The minimal polynomial of six Pauli strings on two qubits

Each site has a spin ½ with Pauli matrices X, Y, Z, and a string is a product of these. Without writing a matrix, find the lowest eigenvalue E₀ of
  (a) H = −3X₁ + X₁X₂ − Z₁X₂ − Y₁X₂ + 3X₁Z₂ − Z₁Z₂
  (b) H = −X₁ + X₁X₂ − Z₁X₂ + Y₁X₂ + X₁Z₂ − Z₁Z₂
  (c) H = X₁ − 2X₁X₂ + Z₁X₂ − 2Y₁X₂ − 2X₁Z₂ − 2Z₁Z₂
  (d) H = X₁ − 2X₁X₂ + Z₁X₂ + 3Y₁X₂ − X₁Z₂ + 3Z₁Z₂

Bounds are rounded outwards (lower ones down, upper ones up). Percentages come from the rounded numbers as printed, and are rounded up.

(a) In H², only commuting pairs leave cross terms:
  2(−3X₁)(X₁X₂) = −6X₂
  2(−3X₁)(3X₁Z₂) = −18Z₂
  2(X₁X₂)(−Z₁Z₂) = 2Y₁Y₂
  2(−Z₁X₂)(3X₁Z₂) = −6Y₁Y₂
  2(−Y₁X₂)(3X₁Z₂) = 6Z₁Y₂
  2(−Y₁X₂)(−Z₁Z₂) = 2X₁Y₂
Multiplying on,
  H² = 22 − 6X₂ − 18Z₂ − 4Y₁Y₂ + 6Z₁Y₂ + 2X₁Y₂
  H³ = −126X₁ + 36X₁X₂ − 34Z₁X₂ − 42Y₁X₂ + 130X₁Z₂ − 20Z₁Z₂ + 24Z₁ + 6Y₁ + 8Y₁Z₂ − 6Y₂
  H⁴ = 900 − 264X₂ − 792Z₂ − 176Y₁Y₂ + 264Z₁Y₂ + 88X₁Y₂

Try H⁴ = a + bH + cH² + dH³. Four of the coefficients require
  X₂: −6c = −264
  Z₁: 24d = 0
  constant: a + 22c = 900
  X₁: −3b − 126d = 0
The only solution is a = −68, b = 0, c = 44, d = 0, and it fits every string. No lower degree works, so the eigenvalues are exactly the roots of x⁴ − 44x² + 68. The largest x² is 22 + 4√26 ≈ 42.3961, so E₀ = −√(22 + 4√26).

For comparison, take the state (unnormalized, with Z = 1 on ↑):
  −i|↑↑⟩ + 6|↑↓⟩ + (−2 + i)|↓↑⟩ + 7|↓↓⟩ on sites 1 and 2, with ⟨X₁⟩ = 82/91, ⟨X₁X₂⟩ = −24/91, ⟨X₁Z₂⟩ = −86/91, ⟨Y₁X₂⟩ = 2/7, ⟨Z₁X₂⟩ = 4/13, ⟨Z₁Z₂⟩ = 9/91
This gives ⟨H⟩ = −3·(82/91) − 24/91 − 4/13 − 2/7 + 3·(−86/91) − 9/91 = −591/91 ≤ −6.4945. So −6.5113 ≤ E₀ ≤ −6.5112, and that state misses at most 0.26% of E₀.

(b) The cross terms are
  2(−X₁)(X₁X₂) = −2X₂
  2(−X₁)(X₁Z₂) = −2Z₂
  2(X₁X₂)(−Z₁Z₂) = 2Y₁Y₂
  2(−Z₁X₂)(X₁Z₂) = −2Y₁Y₂
  2(Y₁X₂)(X₁Z₂) = −2Z₁Y₂
  2(Y₁X₂)(−Z₁Z₂) = −2X₁Y₂
Multiplying on,
  H² = 6 − 2X₂ − 2Z₂ − 2Z₁Y₂ − 2X₁Y₂
  H³ = −10X₁ + 8X₁X₂ − 6Z₁X₂ + 10Y₁X₂ + 10X₁Z₂ − 8Z₁Z₂ + 4Z₁ − 2Y₁ − 4Y₁Z₂ + 2Y₂
  H⁴ = 52 − 24X₂ − 24Z₂ − 24Z₁Y₂ − 24X₁Y₂

Try H⁴ = a + bH + cH² + dH³. Four of the coefficients require
  X₂: −2c = −24
  Z₁: 4d = 0
  constant: a + 6c = 52
  X₁: −b − 10d = 0
The only solution is a = −20, b = 0, c = 12, d = 0, which fits every string and gives x⁴ − 12x² + 20 = (x² − 10)(x² − 2). The factor x² − 10 first vanishes at −√10 ≈ −3.16 and x² − 2 first vanishes at −√2 ≈ −1.41. The lowest root is −√10 ≈ −3.1623.

Dividing out that root leaves q(x) = x³ − √10 x² − 2x + 2√10, with q(E₀) = −16√10, and the projector on the lowest level is
  q(H)/q(E₀) = (1/4)[1 + (√10/5)X₁ − (3√10/20)X₁X₂ + (√10/10)Z₁X₂ − (√10/5)Y₁X₂ − (√10/5)X₁Z₂ + (3√10/20)Z₁Z₂ − (1/2)X₂ − (1/2)Z₂ − (1/2)Z₁Y₂ − (1/2)X₁Y₂ − (√10/10)Z₁ + (√10/20)Y₁ + (√10/10)Y₁Z₂ − (√10/20)Y₂].
Its trace is 4·(1/4) = 1, the number of ground states, and each coefficient in the bracket is that string's mean over them. As a check, ⟨H⟩ = −√10/5 − 3√10/20 − √10/10 − √10/5 − √10/5 − 3√10/20 = −√10.

(c) The cross terms are
  2(X₁)(−2X₁X₂) = −4X₂
  2(X₁)(−2X₁Z₂) = −4Z₂
  2(−2X₁X₂)(−2Z₁Z₂) = −8Y₁Y₂
  2(Z₁X₂)(−2X₁Z₂) = −4Y₁Y₂
  2(−2Y₁X₂)(−2X₁Z₂) = −8Z₁Y₂
  2(−2Y₁X₂)(−2Z₁Z₂) = 8X₁Y₂
Multiplying on,
  H² = 18 − 4X₂ − 4Z₂ − 12Y₁Y₂ − 8Z₁Y₂ + 8X₁Y₂
  H³ = 34X₁ − 64X₁X₂ + 42Z₁X₂ − 68Y₁X₂ − 68X₁Z₂ − 76Z₁Z₂ + 4Z₁ + 8Y₁ + 8Y₁Z₂ + 8Y₂
  H⁴ = 628 − 144X₂ − 144Z₂ − 432Y₁Y₂ − 288Z₁Y₂ + 288X₁Y₂

Try H⁴ = a + bH + cH² + dH³. Four of the coefficients require
  X₂: −4c = −144
  Z₁: 4d = 0
  constant: a + 18c = 628
  X₁: b + 34d = 0
The only solution is a = −20, b = 0, c = 36, d = 0, which fits every string and gives x⁴ − 36x² + 20. The largest x² is 18 + 4√19 ≈ 35.4356, so E₀ = −√(18 + 4√19).

For comparison, take the state:
  (5 − 4i)|↑↑⟩ − 3|↑↓⟩ + (1 − i)|↓↑⟩ + 7|↓↓⟩ on sites 1 and 2, with ⟨X₁⟩ = −24/101, ⟨X₁X₂⟩ = 64/101, ⟨X₁Z₂⟩ = 60/101, ⟨Y₁X₂⟩ = 62/101, ⟨Z₁X₂⟩ = −44/101, ⟨Z₁Z₂⟩ = 79/101
This gives ⟨H⟩ = −24/101 − 2·(64/101) − 44/101 − 2·(62/101) − 2·(60/101) − 2·(79/101) = −598/101 ≤ −5.9207. So −5.9528 ≤ E₀ ≤ −5.9527, and that state misses at most 0.54% of E₀.

(d) The cross terms are
  2(X₁)(−2X₁X₂) = −4X₂
  2(X₁)(−X₁Z₂) = −2Z₂
  2(−2X₁X₂)(3Z₁Z₂) = 12Y₁Y₂
  2(Z₁X₂)(−X₁Z₂) = −2Y₁Y₂
  2(3Y₁X₂)(−X₁Z₂) = 6Z₁Y₂
  2(3Y₁X₂)(3Z₁Z₂) = 18X₁Y₂
Multiplying on,
  H² = 25 − 4X₂ − 2Z₂ + 10Y₁Y₂ + 6Z₁Y₂ + 18X₁Y₂
  H³ = 35X₁ − 84X₁X₂ + 15Z₁X₂ + 135Y₁X₂ − 35X₁Z₂ + 149Z₁Z₂ − 10Z₁ − 12Y₁ − 30Y₁Z₂ + 18Y₂
  H⁴ = 1105 − 200X₂ − 100Z₂ + 500Y₁Y₂ + 300Z₁Y₂ + 900X₁Y₂

Try H⁴ = a + bH + cH² + dH³. Four of the coefficients require
  X₂: −4c = −200
  Z₁: −10d = 0
  constant: a + 25c = 1105
  X₁: b + 35d = 0
The only solution is a = −145, b = 0, c = 50, d = 0, which fits every string and gives x⁴ − 50x² + 145. The largest x² is 25 + 4√30 ≈ 46.9089, so E₀ = −√(25 + 4√30).

For comparison, take the state:
  |↑↑⟩ − 6|↑↓⟩ + (−3 + 5i)|↓↑⟩ + |↓↓⟩ on sites 1 and 2, with ⟨X₁⟩ = −1/4, ⟨X₁X₂⟩ = 19/36, ⟨X₁Z₂⟩ = 1/12, ⟨Y₁X₂⟩ = −5/6, ⟨Z₁X₂⟩ = −1/12, ⟨Z₁Z₂⟩ = −17/18
This gives ⟨H⟩ = −1/4 − 2·(19/36) − 1/12 + 3·(−5/6) − 1/12 + 3·(−17/18) = −245/36 ≤ −6.8055. So −6.8491 ≤ E₀ ≤ −6.849, and that state misses at most 0.64% of E₀.